Raising a 2-RDM bound without knowing the answer: 8 electrons in 7 orbitals of the molecule N=C1CO1 with its C2–C3 bond stretched to 2.00 Å

The molecule C₂H₃NO (SMILES N=C1CO1, with its heavy atoms numbered from the left), with its C2–C3 bond stretched from 1.44 to 2.00 Å. Its heavy atoms lie in the xy plane. Bond lengths in Å: N–C2 1.21; C3–H7 1.08. We keep 8 electrons in 7 delocalized RHF/6-31G orbitals, named by their main parts, and freeze the other 22. Filled in the mean field: 1 = σ(C3–H7), 2 = sp(N), 3 = πz(N–C2), 4 = p(C2) − sp(C3). Empty: 5 = πz*(N–C2) − σ*(N–C2–C3), 6 = πz*(N–C2) + σ*(N–C2–C3), 7 = σ*(C3–H7).

H = Σ h_pq E_pq + ½ Σ (pq|rs)(E_pq E_rs − δ_qr E_ps), where E_pq = a_p†a_q + b_p†b_q, and a and b annihilate up and down electrons. Our bounds are for this finite model, defined by these rounded integrals, with h_pq = h_qp, (pq|rs) = (qp|rs) = (rs|pq) and all others zero. Repulsion integrals under 15 were replaced by their mean field. All energies are in millihartree.
h11 = −2987, h22 = −3096, h33 = −2920, h44 = −2522, h55 = −2446, h66 = −2456, h77 = −2034, h13 = −24, h14 = 19, h15 = 18, h17 = −149, h24 = 97, h25 = 99, h26 = −42, h35 = −133, h36 = −150, h45 = −75, h46 = 41, h47 = 17, h56 = 4, h57 = −40
(11|11) = 691, (11|22) = 196, (11|33) = 197, (11|44) = 420, (11|55) = 277, (11|66) = 237, (11|77) = 639, (22|22) = 635, (22|33) = 500, (22|44) = 256, (22|55) = 397, (22|66) = 430, (22|77) = 193, (33|33) = 535, (33|44) = 244, (33|55) = 415, (33|66) = 471, (33|77) = 194, (44|44) = 460, (44|55) = 329, (44|66) = 284, (44|77) = 408, (55|55) = 483, (55|66) = 452, (55|77) = 274, (66|66) = 511, (66|77) = 234, (77|77) = 640
(14|14) = 37, (17|17) = 153, (23|23) = 44, (24|24) = 46, (25|25) = 62, (26|26) = 38, (35|35) = 38, (36|36) = 113, (45|45) = 78, (46|46) = 24, (47|47) = 23, (56|56) = 25
(11|13) = −30, (11|24) = 39, (11|36) = −23, (11|45) = −87, (11|46) = 39, (11|47) = −17, (11|56) = −32, (11|57) = 20, (22|13) = 17, (22|24) = −106, (22|25) = −83, (22|26) = 42, (22|35) = 52, (22|36) = 99, (22|45) = 89, (22|46) = −46, (22|56) = 22, (33|13) = 19, (33|24) = −53, (33|25) = −20, (33|35) = 30, (33|36) = 57, (33|45) = 85, (33|46) = −43, (33|56) = 38, (44|14) = −19, (44|17) = 84, (44|24) = 36, (44|36) = −17, (44|45) = −76, (44|46) = 39, (44|56) = −31, (55|17) = 38, (55|25) = 32, (55|26) = −18, (55|35) = −24, (55|36) = −37, (55|45) = 65, (55|46) = −25, (66|17) = 22, (66|25) = 23, (66|36) = −26, (66|45) = 77, (66|46) = −47, (77|13) = −26, (77|14) = 16, (77|24) = 38, (77|36) = −22, (77|45) = −83, (77|46) = 38, (77|56) = −31, (77|57) = 19
(14|15) = −18, (14|17) = −16, (14|45) = 18, (14|47) = 18, (17|45) = −30, (17|46) = 17, (17|47) = 16, (23|26) = 26, (24|25) = 41, (24|26) = −21, (24|35) = −25, (24|36) = −49, (24|45) = −24, (25|26) = −17, (25|35) = −33, (25|36) = −54, (26|36) = 33, (35|36) = 52, (45|46) = −37, (45|56) = 15

We want a good lower bound on the energy E of the lowest singlet, and will compare with a trial state only at the end. The variational 2-RDM (two-electron reduced density matrix) lower bound, or bootstrap, is a semidefinite program. Its unknowns are the one- and two-body moments (expectation values), and it minimizes ⟨H⟩ under conditions that the true state meets. The moments that it finds, the minimizer, need not be those of any state. They can be taken real, and averaged over spin rotations. We start with the sum rules ⟨N⟩ = 8, ⟨E_pq N⟩ = 8⟨E_pq⟩ and ⟨S²⟩ = 0, and with ⟨O†O⟩ ≥ 0 for every O that removes two electrons (the P condition), adds two (Q) or moves one (G). At each step we try further conditions, going on to larger ones, up to a limit, if none gains much. We shortlist them by their results, and from that list keep the cheapest that gains at least nine tenths as much as the best.

For orbital 1, say, α1 = a1†a1, β1 = b1†b1, α1′ = 1 − α1, n1 = E11, m1 = 2 − n1, and S1 is its spin. Numbers are computed in floating point unless they are called proved. Proved bounds are rounded outwards. Unproved energies and gains can be off by 1 in their last digit, as we round them so that they add up. Working uses the printed numbers, an expectation value given without working uses the unrounded moments, and a 0 may be a small number rounded.

Step 1. P, Q and G give −13800.780. We show a few of the moments, rounded, in units of 10⁻⁴.
moment | meaning | minimizer
n5 | electrons in orbital 5 | 618
n6 | electrons in orbital 6 | 581
m3 | holes in πz(N–C2) | 549
m3n6 | holes in πz(N–C2) times electrons in orbital 6 | 848
m4n5 | holes in orbital 4 times electrons in orbital 5 | 812
m3n5 | holes in πz(N–C2) times electrons in orbital 5 | 398
S5·S6 | spin correlation of orbital 5 and orbital 6 | −103
S2·S5 | spin correlation of sp(N) and orbital 5 | −37
S3·S6 | spin correlation of πz(N–C2) and orbital 6 | −35
E63² | a pair from πz(N–C2) to orbital 6 | −2367
E54² | a pair from orbital 4 to orbital 5 | −2366
E71² | a pair from σ(C3–H7) to σ*(C3–H7) | −1673

Erdahl's T1 condition is ⟨O†O + OO†⟩ ≥ 0 for any sum O of products of three annihilators. The three-body terms cancel. T2 is like T1, but for products of a creator followed by two annihilators. The negative eigenvalues of the whole T1 matrix, over spin orbitals, add up to −1739 in those units, with most weight on products of the orbitals 147 (20%), 356 (13%), 256 (11%) and 456 (6%). Those of T2 add up to −7883, led by 5†17 (5%), 5†47 (4%), 7†56 (3%) and 4†36 (3%).

To find the numbered tests, we scan thousands of simple inequalities at the minimizer, and pick a few that it breaks, favouring short ones with a large estimated gain.

(1) This tests the spins and occupations of σ(C3–H7), orbital 5 and σ*(C3–H7) with the T2 operators u = b5†a1b7 and v = b5†b1a7, writing (u,v) for ⟨u†v + vu†⟩.
(u,u) = ⟨α1β5′β7 + α1′β5β7′⟩ = ⟨β7 + α1′β5 − α1′β7 − β5β7⟩ = 103 + 15 − 75 − 69 = −26, which is already impossible
(v,v) = ⟨β1β5′α7 + β1′β5α7′⟩ = ⟨α7 + β1′β5 − β1′α7 − β5α7⟩ = 103 + 17 − 75 − 67 = −22, which is already impossible
(u,v) = ⟨−a1†b7†b1a7⟩ = −11
For O = u + v, (O,O) = −26 + (−22) + 2(−11) = −70, which is impossible.

(2) X = α1′ + β1′ + β4′ − α7 − β7 takes integer values, so X(X − 1) ≥ 0.
⟨½X(X − 1)⟩ = ⟨α7 + β7 + α1′β1′ + α1′β4′ + β1′β4′ − α1′α7 − β1′α7 − α1′β7 − β1′β7 − β4′α7 − β4′β7 + α7β7⟩ = 103 + 103 + 73 + 14 + 15 − 85 − 75 − 75 − 85 − 74 − 74 + 92 = −68, which is impossible.

T2′ extends T2 by letting each of its two squares add its own single annihilators, on any of the same orbitals, to O. Braces limit O to some orbitals. Three sets in braces give the orbitals for each of O's three factors. Doublet or quartet limits O to that spin. We can ask that a few orbitals have a positive reduced density matrix, with only the electron numbers and spins that the other orbitals can complete. Its higher moments are new unknowns, shared with any other condition on those orbitals.
A condition's cost is its number of Lagrange multipliers: one for an equation or inequality, and r(r + 1)/2 for each spin block with r rows, which makes 3724 for P, Q and G. Its least eigenvalue is that of its matrix at the current minimizer, in the moments' units, with a row for each distinct product of operators. Its gain is the rise in the bound when we add it and solve again. A density matrix has a row for each allowed state. Higher moments are chosen to make the least eigenvalue as large as possible, even where kept conditions share them.
To search for good orbitals for a type of condition, we estimate the gains of many choices, solve with up to three of the most promising, and list the best. Other candidates may just take the orbitals of a numbered test. In all we solve with 16 conditions, and list 9.
condition | cost | least eigenvalue | gain
(2) alone | 1 | – | 1.739
(1) alone | 1 | – | 0.851
doublet T1 on {1}{7}{4,5} | 10 | −44 | 1.606
density matrix of {3,7} | 15 | −2.2 | 0.002
T2 on {3,7} | 39 | −1.9 | 0.000
density matrix of {1,4,7} | 105 | −2.9 | 2.624
(1) for every choice of orbitals | 105 | – | 0.894
T2′ on {4,5,6}†{1}{1,7} | 196 | −44 | 1.398
T1 on {1,4,5,7} | 220 | −46 | 2.661
We keep the density matrix of {1,4,7}, and the bound rises to −13798.156.

Step 2. From here on we mostly pick moments that have changed a lot, or that a test below depends on.
moment | meaning | last minimizer | minimizer
m4 | holes in orbital 4 | 519 | 440
m4n7 | holes in orbital 4 times electrons in σ*(C3–H7) | 296 | 132
E54 | an electron from orbital 4 to orbital 5 | 576 | 558
E52E63 | electrons from sp(N) to orbital 5 and from πz(N–C2) to orbital 6 | 1328 | 1417
E54E41 | electrons from orbital 4 to orbital 5 and from σ(C3–H7) to orbital 4 | −20 | −60

The negative eigenvalues of T1 add up to −1239, led by 456 (8%), 137 (7%), 147 (7%) and 256 (6%). Those of T2 add up to −6933, led by 6†37 (3%), 5†17 (2%), 5†37 (2%) and 3†45 (2%).

(3) This tests the amplitude for moving an electron from σ(C3–H7) to orbital 5 with the T2 operators u = b5†a1a7, v = b4†a4a7 and w = b7†a1a5.
(u,u) = ⟨α1β5′α7 + α1′β5α7′⟩ = ⟨α7 + α1′β5 − α1′α7 − β5α7⟩ = 101 + 30 − 84 − 50 = −3, which is already impossible
(v,v) = ⟨α4β4′α7 + α4′β4α7′⟩ = ⟨α4′ − α4′β4′ − α4′α7 + β4′α7⟩ = 220 − 188 − 33 + 33 = 32
(w,w) = ⟨α1α5β7′ + α1′α5′β7⟩ = ⟨α5 − α1′α5 + α1′β7 − α5β7⟩ = 277 − 28 + 73 − 50 = 272
(u,v) = ⟨−a4†b5†b4a1⟩ = 14
(u,w) = ⟨−a7†b7†b5a5⟩ = −28
(v,w) = 0
For O = 11u − 4v + w, (O,O) = 121(−3) + 16(32) + 272 − 88(14) + 22(−28) − 8(0) = −1427, which is impossible.

We solve with 33 conditions, and list 12. From a long list like this one we also drop some at random, but never the best of all.
condition | cost | least eigenvalue | gain
(3) alone | 1 | – | 0.036
density matrix of {2,5,6} | 105 | −1.3 | 0.259
T1 on {1,4,5,7} | 220 | −15 | 0.226
T1 on {2,4,5,6} | 220 | −23 | 0.316
density matrices of all pairs | 315 | −3.6 | 0.003
T2 on {4,5,7}†{1,4}{5,7} | 378 | −16 | 0.111
density matrices of {1,4,5}, {2,3,5}, {2,3,6} and {2,5,6} | 420 | −1.5 | 0.589
T1 on {2,3,4,5,6} | 875 | −34 | 1.032
quartet T2 on {1,2,4,5,6}†{2,4,5,6}{3,4,5,6} | 1275 | −24 | 1.089
T1 on {1,2,3,4,5,6} | 2695 | −46 | 1.253
T2′ on {2,3,5,6} | 2928 | −30 | 0.780
T2′ on {2,3,4,5,6}†{2,5,6}{4,5,6} | 3705 | −43 | 1.251
The last addition has cut the gain of T1 on {1,4,5,7} from 2.661 to 0.226. We keep T1 on {1,2,3,4,5,6}, and the bound rises to −13796.903.

Step 3.
moment | meaning | last minimizer | minimizer
m3n7 | holes in πz(N–C2) times electrons in σ*(C3–H7) | 261 | 144
n5n7 | electrons in orbital 5 times electrons in σ*(C3–H7) | 190 | 110
S3·S7 | spin correlation of πz(N–C2) and σ*(C3–H7) | 16 | 11
E54² | a pair from orbital 4 to orbital 5 | −2073 | −2084
E63E25 | electrons from πz(N–C2) to orbital 6 and from orbital 5 to sp(N) | −289 | −273

The negative eigenvalues of T1 add up to −590, led by 147 (12%), 157 (7%), 167 (7%) and 356 (5%). Those of T2 add up to −3465, led by 4†17 (2%), 5†17 (2%), 3†17 (2%) and 6†17 (2%).

(4) This tests the amplitude for moving an electron from σ(C3–H7) to πz(N–C2) with the T2 operators u = b1†a1a7 and v = b3†a1a7.
(u,u) = ⟨α1β1′α7 + α1′β1α7′⟩ = ⟨α1′ − α1′β1′ − α1′α7 + β1′α7⟩ = 83 − 70 − 83 + 72 = 2
(v,v) = ⟨α1β3′α7 + α1′β3α7′⟩ = ⟨α1′ − α1′β3′ − α1′α7 + β3′α7⟩ = 83 − 37 − 83 + 40 = 3
(u,v) = ⟨b3†b1α1′ − b3†b1α7⟩ = −1 − 8 = −9
For O = u + v, (O,O) = 2 + 3 + 2(−9) = −13, which is impossible.

The stability condition is ⟨[O†, [H, O]]⟩ ≥ 0 for every combination O of the E_pq, which keeps N and S and so can't lower the energy.
We solve with 14 conditions, and list 10.
condition | cost | least eigenvalue | gain
(4) alone | 1 | – | 0.039
density matrices of all pairs | 315 | −2.9 | 0.001
T1 on {1,4,5,6,7} | 875 | −20 | 0.222
density matrix of {2,3,5,6} | 902 | −0.24 | 0.363
stability condition | 1225 | – | 0.000
density matrices of {1,4,5,7} and {2,3,5,6} | 1804 | −0.53 | 0.657
T2′ on {2,3,4,5,6}†{2,5,6}{4,5,6} | 3705 | −22 | 0.308
T2′ on {1,4,5,6,7}†{1,7}{1,4,5,6,7} | 4725 | −31 | 0.377
all of T1 | 6958 | −28 | 0.483
quartet T2 | 10878 | −28 | 0.752
We keep quartet T2, and the bound rises to −13796.151.

Step 4.
moment | meaning | last minimizer | minimizer
m1m3 | holes in σ(C3–H7) times holes in πz(N–C2) | 132 | 36
m1n6 | holes in σ(C3–H7) times electrons in orbital 6 | 165 | 57
n6n7 | electrons in orbital 6 times electrons in σ*(C3–H7) | 172 | 69
E52E53 | electrons from sp(N) to orbital 5 and from πz(N–C2) to orbital 5 | 494 | 504
E52E63 | electrons from sp(N) to orbital 5 and from πz(N–C2) to orbital 6 | 1407 | 1447

The negative eigenvalues of T1 add up to −25, led by 147 (26%), 157 (17%), 457 (7%) and 177 (7%). Those of T2 add up to −195, led by 7†17 (6%), 3†36 (4%), 3†26 (4%) and 6†36 (4%).

We solve with 10 conditions, and list 7.
condition | cost | least eigenvalue | gain
density matrices of all pairs | 315 | 0.05 | 0.000
density matrices of {1,4,5,7} and {2,3,5,6} | 1804 | −0.08 | 0.235
T1 on {1,2,4,5,6,7} | 2695 | −2.6 | 0.105
T2′ on {2,3,4,5,6}†{2,6}{2,3,4,5,6} | 4725 | −3.1 | 0.073
doublet T1 | 6328 | −2.8 | 0.064
all of T1 | 6958 | −2.8 | 0.125
T2 on {2,3,4,5,6,7}†{1,2,3,4,5,6}{1,2,3,4,5,6} | 27531 | −9.7 | 0.374
We keep T2 on {2,3,4,5,6,7}†{1,2,3,4,5,6}{1,2,3,4,5,6}, and the bound rises to −13795.777.

We stop here, as the conditions' gains have become small next to their total so far.

How much is still missing? The bound has risen by 5.003, while the sum of T2's negative eigenvalues, in units of 10⁻⁴, has gone from −7883 to −121. But that sum can't see what T2 itself misses, so a small one doesn't mean a small gap. To know, we need an upper bound.
A configuration lists the number of electrons in each orbital. The upper bound comes from a trial state, here the lowest singlet eigenvector, at −13795.152. Its main configurations, with their weights rounded down, are 2222000 93.9%, 2202020 1.2%, 2220200 1.0%, 0222002 0.63%, 2202110 0.61%, 2112110 0.52%. So the gap was 5.628 and is now 0.625, with 89% of it closed.

These four additions cost 41209. Leaving out each addition in turn would lose 0.188, 0.004, 0.212 and 0.374. For comparison, P, Q and G would leave 1.289 with all of T1 at a cost of 6958, or 0.095 with all of T2′ at a cost of 74781.

For the conditions that we kept, the Lagrange multipliers write H as a constant plus terms with nonnegative expectation values (a sum-of-squares certificate, too long to print). Rounding them and the trial state, checking in exact arithmetic and rounding the result outwards proves −13795.777 ≤ E ≤ −13795.152.
Evaluating the certificate in the trial state shows where the remaining gap is, rounded so as to add up: 0.006 in P, 0.073 in Q, 0.254 in G, 0.018 in the density matrix of {1,4,7}, 0.005 in T1 on {1,2,3,4,5,6}, 0.086 in quartet T2 and 0.183 in T2 on {2,3,4,5,6,7}†{1,2,3,4,5,6}{1,2,3,4,5,6}.